How much do the electrons of U⁴⁴⁺ repel?

U⁴⁴⁺ (cadmium-like uranium) has 48 electrons and a fixed nucleus, with H = Σᵢ(−½∇ᵢ² − 92/rᵢ) + W (continuum, nonrelativistic, atomic units), where W sums 1/rᵢⱼ over 1128 pairs. Bound ⟨W⟩ and ⟨Σ1/rᵢ⟩ in an exact ground state, of energy E.

Bounds are rounded outwards (lower ones down, upper ones up). The gap and percentages come from the printed numbers.

The Hartree–Fock determinant [Kr] 4d¹⁰ 4f² ³H gives E ≤ −24459. So for any number t, a lower bound L on H + tW gives, in the ground state, t⟨W⟩ ≥ L − E ≥ L + 24459. Smearing the 48 electrons to Gaussians of width s lowers their repulsion, and their difference from a screening charge (charges q shaped like exp(−r²/a²)) has a positive Coulomb energy. Dropping that square gives Onsager's inequality W ≥ Σᵢu(rᵢ) − D, with u(r) = maxₛ[Σq erf(r/√(a² + s²))/r − 1/(√(2π)s)] and D = ΣΣqq′/√(π(a² + a′²)). That leaves independent electrons, whose lowest levels we add up. At t = 0, (q, a) = (1.5, 0.015), (5.8, 0.043), (16.1, 0.11), (24.5, 0.28) gives D ≤ 5713.87 (the unrounded sum of self-energies near 59.8, 312, 940, 855 and cross terms near 216, 245, 148, 892, 566, 1480). At a few radii, with one term for each Gaussian and the smeared electron's self-energy last, adding the terms as rounded:

r | best s | u(r) | screened charge 92 − ru
0.01 | 0.011 | 83 + 145 + 164 + 99 − 36 = 455 | 87.5
0.02 | 0.014 | 62 + 136 + 162 + 98 − 28 = 430 | 83.4
0.05 | 0.023 | 29.7 + 98.9 + 151.6 + 97.4 − 17.3 = 360.3 | 74.0
0.1 | 0.036 | 15.0 + 57.3 + 125.3 + 94.0 − 11.1 = 280.5 | 64.0
0.2 | 0.065 | 7.5 + 29.0 + 78.3 + 82.7 − 6.1 = 191.4 | 53.7
0.5 | 0.17 | 3.00 + 11.60 + 32.18 + 47.49 − 2.35 = 91.92 | 46.0
1 | 0.42 | 1.50 + 5.80 + 16.08 + 24.38 − 0.95 = 46.81 | 45.2

Lower bounds on the filled levels of −½∇² − 92/r + u are 1s² −3793.72, 2s² −723.17, 2p⁶ −703.80, 3s² −236.53, 3p⁶ −226.96, 3d¹⁰ −208.79, 4s² −105.17, 4p⁶ −100.69, 4d¹⁰ −92.39, 4f² −81.64, so E ≥ −19080.96 − 5713.87 ≥ −24795. That gap, 336 or 1.4% of the upper bound's size, gets divided by t, so t can't be small, while a large t distorts the atom.

The ground state's kinetic energy is |E| (virial theorem), so rescaling it gives the sharper 2|E| − t⟨W⟩ ≤ 2√(|E||L|). As |E| − √(|E||L|) grows with |E| here, 24459 may stand for |E|. The table shows both versions.

t | L | ⟨W⟩, plain | ⟨W⟩, rescaled
−1 | −30682 | ≤ 6223 | ≤ 5871
−0.95 | −30359 | ≤ 6211 | ≤ 5876
−0.7 | −28785 | ≤ 6180 | ≤ 5929
−0.5 | −27581 | ≤ 6244 | ≤ 6057
−0.3 | −26428 | ≤ 6564 | ≤ 6437
−0.15 | −25597 | ≤ 7587 | ≤ 7501
0.15 | −24023 | ≥ 2906 | ≥ 2919
0.3 | −23282 | ≥ 3923 | ≥ 3971
0.5 | −22343 | ≥ 4232 | ≥ 4327
0.7 | −21470 | ≥ 4270 | ≥ 4409
1 | −20278 | ≥ 4181 | ≥ 4376
1.5 | −18734 | ≥ 3816 | ≥ 4070

At t = −1, the repulsion is gone, and L = −92²(2/2 + 8/8 + 18/18 + 20/32). Hence ⟨W⟩ ≤ 2(24459 − √(24459 × 30682))/(−1) ≤ 5871.

At t = 0.7, with u and D multiplied by 1.7, (q, a) = (1.8, 0.017), (6.6, 0.049), (17.6, 0.14), (21.2, 0.42) gives 1.7D ≤ 7756.58 (the unrounded sum of self-energies near 129, 603, 1501, 726 and cross terms near 439, 431, 174, 1502, 635, 1617) and, per electron, the lower bounds 1s² −3574.67, 2s² −560.89, 2p⁶ −531.84, 3s² −125.72, 3p⁶ −112.95, 3d¹⁰ −88.65, 4s² −31.80, 4p⁶ −27.05, 4d¹⁰ −18.61, 5s² −11.41, so H + tW ≥ −13712.62 − 7756.58 ≥ −21470. Hence ⟨W⟩ ≥ 2(24459 − √(24459 × 21470))/0.7 ≥ 4409.

So 4409 ≤ ⟨W⟩ ≤ 5871, around the determinant's 5512. The width is 27% of that value and 4.4 times the energy gap, and rescaling removed 23% of the plain interval. The virial theorem also gives 92⟨Σ1/rᵢ⟩ = ⟨W⟩ + 2|E|, so ⟨Σ1/rᵢ⟩ is between (4409 + 48918)/92 ≥ 579 and (5871 + 49590)/92 ≤ 603. The determinant has 2 × 91.4 + 2 × 21.7 + 6 × 21.7 + 2 × 8.6 + 6 × 8.6 + 10 × 8.5 + 2 × 4.2 + 6 × 4.1 + 10 × 4.0 + 2 × 3.9 ≈ 591, subshell by subshell. The ratio of repulsion to nuclear attraction, ⟨W⟩/(⟨W⟩ + 2|E|), lies between 0.081 and 0.108.